10 particles with the Riesz repulsion 1/r⁶ in a periodic 3D cell

10 identical classical particles lie in a periodic cell of volume 10, which is a cube. They and their images interact by v(r) = 1/r⁶. Enclose e₀, the least value of the energy per particle e.

Bounds, including those on the frustration, are rounded outwards (lower ones down, upper ones up). Gaps come from the printed bounds.

The edges are 2.154, 2.154, 2.154, and the wave exp(2πik·x) with indices (n₁ n₂ n₃) has k² = q/4.642, where q = n₁² + n₂² + n₃². Take Ewald's split v = s + w with s = ∫ exp(−τr²) τ² dτ/Γ(3) over τ > π, and let a hat denote the Fourier transform. Then e = b + ½ Σ s(r) + ½ Σ m ŵ(k). The first sum is over a particle's partners and images, averaged over particles, and the second over k ≠ 0, with m = |Σ exp(2πik·x)|²/100. The constant is b = [ŵ(0) − w(0)]/2 = 2.5839. Both sums are nonnegative, so e₀ ≥ 2.58.

A Bravais lattice fits if its reciprocal basis has integer indices with determinant ±10. The best found are:
basis | q | first three r (partners) | ½ Σ s | ½ Σ m ŵ | e, at most
(1 0 2) (2 −1 0) (1 2 0) | 5, 5, 5 | 0.987 (2), 1.055 (2), 1.077 (2) | 0.9883 | 0.3459 | 3.919
(0 2 0) (1 −1 −2) (2 −1 1) | 4, 6, 6 | 0.963 (4), 1.275 (8), 1.363 (4) | 1.236 | 0.391 | 4.211
(0 2 0) (1 0 2) (2 −1 −1) | 4, 5, 6 | 0.963 (4), 1.18 (4), 1.363 (4) | 1.2745 | 0.4080 | 4.267
(0 2 0) (1 0 2) (2 0 −1) | 4, 5, 5 | 0.963 (4), 1.077 (2), 1.363 (4) | 1.335 | 0.426 | 4.345
The best of 304 numerical descents is lower by 0.067. Its fractional coordinates are about (0 0 0), (0.19 0.81 0.38), (0.2 0.59 0.84), (0.34 0.15 0.69), (0.44 0.25 0.19), (0.58 0.58 0.5), (0.58 0.81 0.04), (0.77 0.4 0.88), (0.78 0.01 0.54), (0.99 0.39 0.34). A particle's nearest partners average 1.6 at 1.00–1.02, 2 at 1.04, 0.8 at 1.05, 0.8 at 1.10, 1.2 at 1.11–1.12 and 0.8 at 1.16, and its verified energy gives e₀ ≤ 3.852.

Following Delsarte and Yudin, move a function g(x) = Σ g_k cos(2πk·x)/10 from the first sum to the second. Both stay nonnegative if g lies below s summed over images and g_k ≥ −ŵ(k), and the bound rises by [g₀ − g(0)]/2. Linear programs find g, and Taylor bounds on boxes prove the inequality. Gaps are relative to the 1.27 between b and the upper bound. Unused waves have g_k = 0, so their ½ Σ m ŵ is dropped, which is listed for the best trial on the same scale. The relaxed (dual) optimum can give an unused wave an impossible m ≤ −0.002, and the first with k² < 5.5 is named.
q up to | waves | lower bound | gap | dropped | violated | seconds
1 | 6 | 2.863 | 78% | 26% | m(1 1 0) = −0.20 | 0.1
3 | 26 | 3.301 | 43% | 26% | m(2 0 0) = −0.21 | 0.2
5 | 56 | 3.503 | 27% | 10% | m(3 1 0) = −0.038 | 0.1
11 | 170 | 3.668 | 14% | under 0.1% | m(2 2 2) = −0.33 | 0.1
17 | 304 | 3.706 | 11% | under 0.1% | – | 0.4
22 | 460 | 3.706 | 11% | under 0.1% | – | 0.2
So 3.706 ≤ e₀ ≤ 3.852.

Some waves of the best certificate, with m averaged over those related by symmetry (uncertified; 0 means zero within the solvers' tolerance):
indices | number | q | k | ŵ | ŵ + g_k | m, relaxed | m, trial
(1 0 0) | 6 | 1 | 0.464 | 3.13 | 5.49 | 0 | 0.0003
(1 1 0) | 12 | 2 | 0.656 | 1.21 | 2.08 | 0 | 0.0011
(1 1 1) | 8 | 3 | 0.804 | 0.499 | 0.693 | 0 | 0.00063
(2 0 0) | 6 | 4 | 0.928 | 0.215 | 0.13 | 0 | 0.019
(2 1 0) | 24 | 5 | 1.038 | 0.0950 | 0 | 0.15 | 0.16
(2 1 1) | 24 | 6 | 1.137 | 0.0428 | 0 | 0.23 | 0.24
(2 2 0) | 12 | 8 | 1.313 | 0.00903 | 0 | 0.26 | 0.077
(2 2 1) | 24 | 9 | 1.392 | 0.00420 | 0.0026 | 0 | 0.031
(3 0 0) | 6 | 9 | 1.392 | 0.00420 | 0 | 0.094 | 0.00054
Over all waves, and from unrounded values, the trial's ½ Σ (ŵ + g_k) m is 28% of the gap, with 9% from (1 1 0), and its pairs' s − g is the rest.

The infinite fcc crystal has e = 3.6135. This cell provably frustrates it, by between 0.092 and 0.24 per particle.